The best order of 8 unequal parallel dipoles in a linear harmonic trap

8 classical particles move on the x axis: 2 of kind A (moment q = 2, trap energy 0.5x²), 3 of kind B (moment q = 4, trap energy 0.5x²) and 3 of kind C (moment q = 9, trap energy 0.5x²). A pair at distance r adds qq′/r³. Find the order in the ground state, and enclose its energy E₀.

Bounds, including the cost of other orders, are rounded outwards (lower ones down, upper ones up), and the closest rival's energy down and its slack up. Percentages come from the printed bounds.

Clusters first. Write each trap energy as kx²/2. The k total 8, so Lagrange's identity bounds the trap energy below by Σ_pairs kk′r²/16, and each pair can be minimized alone.
pair | number | energy | best r | minimum
AA | 1 | (1/16)r² + 4/r³ | 2.491 | 0.64660
AB | 6 | (1/16)r² + 8/r³ | 2.862 | 0.85320
AC | 6 | (1/16)r² + 18/r³ | 3.366 | 1.18011
BB | 3 | (1/16)r² + 16/r³ | 3.288 | 1.12580
BC | 9 | (1/16)r² + 36/r³ | 3.866 | 1.55716
CC | 3 | (1/16)r² + 81/r³ | 4.547 | 2.15381
So E₀ ≥ 36.69. The sum of a triple's three such pair energies has the minimum (certified as below) AAB 2.991 (×3), AAC 3.662 (×3), BAB 3.458 (×6), BAC 4.192 (×18), CAC 5.038 (×6), BBB 4.460 (×1), BBC 5.356 (×9), CBC 6.346 (×9), CCC 8.532 (×1). Each pair lies in 6 triples, and dividing the total by 6 gives E₀ ≥ 44.11. The 70 clusters of 4, divided by 15, give 52.47. The 56 clusters of 5, divided by 20, give 60.69.

In a fixed order each pair energy is convex in x′ − x, so it lies above its tangent at trial positions, a constant force 3qq′/r⁴. The particles then decouple. With G the net force on one from the others, minimizing kx²/2 − Gx gives E ≥ E_trial − Σ (kx − G)²/(2k) for that whole order. Take CBBAABCC at −5.675, −3.509, −1.936, −0.662, 0.406, 1.678, 3.572, 6.125. For each later particle, a row gives the distance, the pair energy and the force on that particle.
C₁ | 2.166, 3.542641, 4.9067 | 3.739, 0.68871, 0.55259 | 5.013, 0.142883, 0.08551 | 6.081, 0.080047, 0.03949 | 7.353, 0.090554, 0.03695 | 9.247, 0.102443, 0.03324 | 11.8, 0.049299, 0.01253
B₂ | 1.573, 4.110871, 7.84019 | 2.847, 0.346679, 0.36531 | 3.915, 0.13332, 0.10216 | 5.187, 0.114649, 0.06631 | 7.081, 0.101396, 0.04296 | 9.634, 0.040261, 0.01254
B₃ | 1.274, 3.868848, 9.11032 | 2.342, 0.622772, 0.79774 | 3.614, 0.338966, 0.28138 | 5.508, 0.215437, 0.11734 | 8.061, 0.068728, 0.02558
A₄ | 1.068, 3.28357, 9.22351 | 2.34, 0.624371, 0.80048 | 4.234, 0.237148, 0.16803 | 6.787, 0.057576, 0.02545
A₅ | 1.272, 3.887126, 9.16775 | 3.166, 0.567205, 0.53746 | 5.719, 0.09623, 0.05048
B₆ | 1.894, 5.298618, 8.39274 | 4.447, 0.409356, 0.27616
C₇ | 2.553, 4.867798, 5.72009
particle | G | kx | slack
C₁ | −5.66701 | −5.675 | 3.2×10⁻⁵
B₂ | −3.52277 | −3.509 | 9.5×10⁻⁵
B₃ | −1.93958 | −1.936 | 6.4×10⁻⁶
A₄ | −0.65633 | −0.662 | 1.6×10⁻⁵
A₅ | 0.40721 | 0.406 | 7.3×10⁻⁷
B₆ | 1.68397 | 1.678 | 1.8×10⁻⁵
C₇ | 3.57168 | 3.572 | 5.1×10⁻⁸
C₈ | 6.12283 | 6.125 | 2.4×10⁻⁶
The rows' pair energies sum to 4.696577 + 4.847176 + 5.114751 + 4.202665 + 4.550561 + 5.707974 + 4.867798, and the trap adds 50.980188. The minimum for CBBAABCC is therefore in [84.96751, 84.96769].

trial for CBBAABCC | lower | upper | gap/E₀
equal spacing 1.7 from −5.95, matched to the equilibrium | −588 | 104 | 814%
equilibrium rounded to 0.1 | 72 | 86 | 16%
equilibrium rounded to 0.01 | 84.918 | 84.969 | 0.060%
equilibrium rounded to 0.001 | 84.96751 | 84.96769 | 0.00021%
Measured from the final upper bound, the cluster bounds leave 57%, 48%, 38% and 29%.

The closest rival, CBBABACC, taken at −5.711, −3.548, −1.977, −0.698, 0.559, 1.84, 3.488, 6.046, has the unbalanced forces 0.003, −0.016, 0.023, 0.012, −0.046, 0.027, −0.0002, −0.001, so it can't go below its energy less its slack, 85.0155 − 0.0019 = 85.0136. Certifying all 280 orders (up to reflection) at their equilibria, in interval arithmetic, took 0.7 s. The table has the lowest 14 and the highest two.
rank | order | spacings | E, at least
1 | CBBAABCC | 2.17, 1.57, 1.27, 1.07, 1.27, 1.89, 2.55 | 84.96768
2 | CBBABACC | 2.16, 1.57, 1.28, 1.26, 1.28, 1.65, 2.56 | 85.0155
3 | CBBBAACC | 2.16, 1.57, 1.49, 1.25, 1.09, 1.64, 2.56 | 85.156
4 | CBABABCC | 2.16, 1.35, 1.27, 1.26, 1.28, 1.89, 2.55 | 85.390
5 | CBABBACC | 2.16, 1.35, 1.27, 1.46, 1.28, 1.65, 2.55 | 85.651
6 | CBAABBCC | 2.17, 1.35, 1.09, 1.25, 1.49, 1.89, 2.54 | 85.746
7 | CBBAACBC | 2.16, 1.57, 1.27, 1.07, 1.55, 1.89, 2.16 | 86.33
8 | CABBABCC | 1.90, 1.35, 1.49, 1.26, 1.27, 1.89, 2.55 | 86.62
9 | CABABBCC | 1.90, 1.35, 1.28, 1.25, 1.49, 1.89, 2.54 | 86.77
10 | CBABACBC | 2.16, 1.35, 1.27, 1.26, 1.56, 1.89, 2.16 | 86.84
11 | CABBBACC | 1.89, 1.34, 1.49, 1.46, 1.28, 1.64, 2.55 | 86.92
12 | CBACABBC | 2.16, 1.36, 1.55, 1.53, 1.29, 1.57, 2.16 | 87.27
13 | CBAABCBC | 2.16, 1.35, 1.08, 1.25, 1.79, 1.89, 2.16 | 87.49
14 | CAABBBCC | 1.89, 1.15, 1.27, 1.46, 1.49, 1.89, 2.54 | 87.68
279 | ABCBCCBA | 1.45, 1.83, 1.77, 1.74, 2.11, 1.83, 1.44 | 111.98
280 | ABBCCCBA | 1.44, 1.52, 1.75, 2.08, 2.11, 1.82, 1.44 | 114.04
The first equilibrium's energy is at most 84.96769. So 84.96768 ≤ E₀ ≤ 84.96769, and the ground state is CBBAABCC. Any inequivalent order costs at least 0.047 more, about 0.055% of E₀.